Rydberg blockade on a 21-site patch of the square lattice, at detuning Δ = 1.5

21 atoms sit on a square grid of spacing 1 (dots are empty):
  .  .  .  .  1  .
  .  .  2  3  4  .
  .  5  6  7  8  9
  . 10 11 12 13 14
 15 16 17 18 19  .
  .  . 20 21  .  .
A radius of 2.1 blockades 77 pairs. No such pair may be doubly excited. In units of half the Rabi frequency, H = −Σ σˣᵢ − Δk on the allowed configurations, where k counts excited atoms and Δ = 1.5. Bound the lowest energy E₀.

Bounds, including those on Hψ/ψ, ⟨k⟩ and the cliques' levels, are rounded outwards (lower ones down, upper ones up). Widths come from the printed bounds.

Keeping the blockade only inside the cliques {1,3,4}, {2,5,6,7,11}, {8,12,13,14,19}, {9}, {10,15,16}, {17,18,20,21} enlarges the space, which can only lower the energy. Each clique is then a superatom whose drive grows as √size, with lowest level −(1.5 + √(2.25 + 4×5))/2 > −3.109, −(1.5 + √(2.25 + 4×4))/2 > −2.887, −(1.5 + √(2.25 + 4×3))/2 > −2.638 and −(1.5 + √(2.25 + 4×1))/2 = −2, so E₀ ≥ −2×3.109 − 2.887 − 2×2.638 − 2 = −16.381.

Off-diagonal elements are ≤ 0, so E₀ ≥ min Hψ/ψ for any ψ > 0 (Barta). The N(k) configurations with k excitations leave at most F(k) atoms free to be excited. Take ψ = 0.79ᵏ. Then Hψ/ψ (last column) is lowest for an excited set that leaves the most free:
k | N | such a set | its free atoms | F | −k/0.79 − 1.5k − 0.79F ≥
0 | 1 | {} | {1…21} | 21 | −16.59
1 | 21 | {1} | {2,5,6,7,9…21} | 17 | −16.2
2 | 133 | {1,9} | {2,5,6,10,11,12,15…21} | 13 | −15.81
3 | 319 | {1,2,9} | {10,12,15…21} | 9 | −15.41
4 | 304 | {1,2,9,15} | {12,18,19,20,21} | 5 | −15.02
5 | 104 | {1,9,15,19,20} | {2,5,6} | 3 | −16.2
6 | 7 | {1,2,9,10,19,20} | {} | 0 | −16.6
So this ψ gives E₀ ≥ −16.60. From above, ψ = 1ᵏ weights the rows by N×1ᵏ ≈ 1, 21, 133, 319, 304, 104, 7. The unrounded weights give ⟨k⟩ ≥ 3.399, so E₀ ≤ −(1.5 + 2/1)⟨k⟩ ≤ −11.89.

Now let ψ be any function of k. Barta gives E₀ ≥ −15.63 if every ratio r(k) = ψ(k+1)/ψ(k) has F(k)r(k) ≤ 15.63 − 1.5k − k/r(k−1). Rounding each down:
  r(0) = 15.63/21 → 0.744
  r(1) = (15.63 − 1.5 − 1/0.744)/17 → 0.752
  r(2) = (15.63 − 3 − 2/0.752)/13 → 0.766
  r(3) = (15.63 − 4.5 − 3/0.766)/9 → 0.801
  r(4) = (15.63 − 6 − 4/0.801)/5 → 0.927
  r(5) = (15.63 − 7.5 − 5/0.927)/3 → 0.912
and finally 15.63 − 9 − 6/0.912 ≈ 0.051 ≥ 0. This is a tridiagonal eigenproblem with squared off-diagonals (k+1)F(k) = 21, 34, 39, 36, 25, 18. Rayleigh's upper bound replaces F(k) by its mean (k+1)N(k+1)/N(k), giving 21, 2²×133/21 ≈ 25.3, 3²×319/133 ≈ 21.6, 4²×304/319 ≈ 15.2, 5²×104/304 ≈ 8.55, 6²×7/104 ≈ 2.42.

Or each excited atom brings its own factor:
atoms | neighbours | factor | true occupation ≈
1, 15 | 1: {3,4,8} | 1.13 | 0.69
9, 20 | 9: {4,7,8,13,14} | 1.19 | 0.67
14, 21 | 14: {8,9,12,13,19} | 0.74 | 0.03
2, 5 | 2: {3…7,11} | 0.87 | 0.28
3, 10 | 3: {1,2,4,6,7,8,12} | 0.73 | 0.05
4, 16 | 4: {1,2,3,7,8,9,13} | 0.61 | 0.01
19 | 19: {8,12,13,14,17,18,21} | 0.99 | 0.47
6 | 6: {2,3,5,7,8,10,11,12,17} | 0.61 | 0.10
13, 18 | 13: {4,7,8,9,11,12,14,18,19} | 0.48 | 0.02
8, 17 | 8: {1,3,4,6,7,9,12,13,14,19} | 0.22 | 0.001
7, 11 | 7: {2…6,8,9,11,12,13,18} | 0.42 | 0.01
12 | 12: {3,6,7,8,10,11,13,14,17,18,19,21} | 0.67 | 0.13
Of the 889 configurations, none is worse than the first of these three:
  {1,7,14,17} excited, none free: −6 − 1/1.13 − 1/0.42 − 1/0.74 − 1/0.22 ≥ −15.163
  {3,5,13,17} excited, none free: −6 − 1/0.73 − 1/0.87 − 1/0.48 − 1/0.22 ≥ −15.149
  {4,6,14,16,21} excited, none free: −7.5 − 3/0.61 − 2/0.74 ≥ −15.121
So E₀ ≥ −15.163, against −16.60 with one factor.

Barta's and Rayleigh's bounds, each optimized separately, with parameters counted after symmetry and widths relative to the 4.1932 that driving provably gains below −9:
  ψ(k), from the two tridiagonal eigenvalues (6 parameters): [−15.6220, −12.0467], 85%
  a factor per excited atom (12 parameters): [−15.0843, −13.1365], 46%
  × a function of k (17 parameters): [−14.1378, −13.1469], 24%
  × a factor per free atom (28 parameters, 0.1 s): [−13.4566, −13.1868], 6.4%
  × pair factors at distance 2 in the blockade graph (73 parameters, 0.4 s): [−13.3584, −13.1892], 4.0%
  eigenvector (all 889 configurations): [−13.1933, −13.1932]

Eigenvectors also give E₀ ≥ −12.1818 at Δ = 1.25 and −14.2909 at 1.75. By concavity in Δ, the ground state's ⟨k⟩ lies between 4(13.1932 − 12.1818) = 4.0456 and 4(14.2909 − 13.1932) = 4.3908.